Ground state of 3 logarithmic charges on the real line beside 1 fixed charge

3 classical unit charges move on the real line, with the pair energy −ln|x − x′|. Each also has the energy U(x) = x²/2 − (1/2)x − 2 ln|x|, from a displaced harmonic trap and a charge 2 fixed at 0. Find the lowest energy E₀, and how many charges lie on each side of 0.

Bounds, including the cost of any other n, are rounded outwards (lower ones down, upper ones up). Gaps come from the printed bounds.

With the order fixed, and the number n of charges left of 0, every term is convex, so the energy lies above its tangent plane and a stationary point is that sector's minimum. Following Stieltjes, let y = Π(x − x_i). The force on x_i from the other mobile charges is y″/(2y′), and must equal U′ = x − 1/2 − 2/x. So xy″ + (−2x² + x + 4)y′ vanishes at all 3 zeros of y, and is a multiple of y. The leading power fixes the factor as −6x + λ, with λ still free.

Moving −6xy to the left leaves a tridiagonal eigenvalue problem for λ:
1 ↦ 6x
x ↦ 4x² + x + 4
x² ↦ 2x³ + 2x² + 10x
x³ ↦ 3x³ + 18x²
The leading minors of λ minus this matrix, by the three-term recursion, are
λ
λ² − λ − 24
λ³ − 3λ² − 62λ + 48
λ⁴ − 6λ³ − 89λ² + 270λ + 720

The last has 4 real roots. Each gives a y with a different n, as isolating its zeros in interval arithmetic shows, so every sector is covered. Σx and E use the unrounded zeros.
λ | Σx | zeros | n | E, at least
−7.979 | 5.489 | 0.931, 1.784, 2.774 | 0 | −0.3700
−1.783 | 2.391 | −1.467, 1.383, 2.476 | 1 | −1.834749
4.493 | −0.746 | −1.876, −0.93, 2.06 | 2 | −0.2816
11.269 | −4.134 | −2.193, −1.318, −0.624 | 3 | 4.4041
Each sector attains its E, so −1.834749 ≤ E₀ ≤ −1.834748, with n = 1. Any other n costs at least 1.4 more. For n = 1, y ≈ x³ − 2.391x² − 2.239x + 5.024.

Cluster bounds, for comparison. Averaging over all subsets of m charges, E is 6/(m(m − 1)) times the mean energy of a subset in the weaker field tU, with t = (m − 1)/2. The same equation gives a subset's minimum. The last column is the gap per pair, relative to the unit coupling.
m | t | best positions | minimum | factor | lower bound | gap
2 | 1/2 | −1.45, 2.048 | −0.91592 | 3 | −2.748 | 30%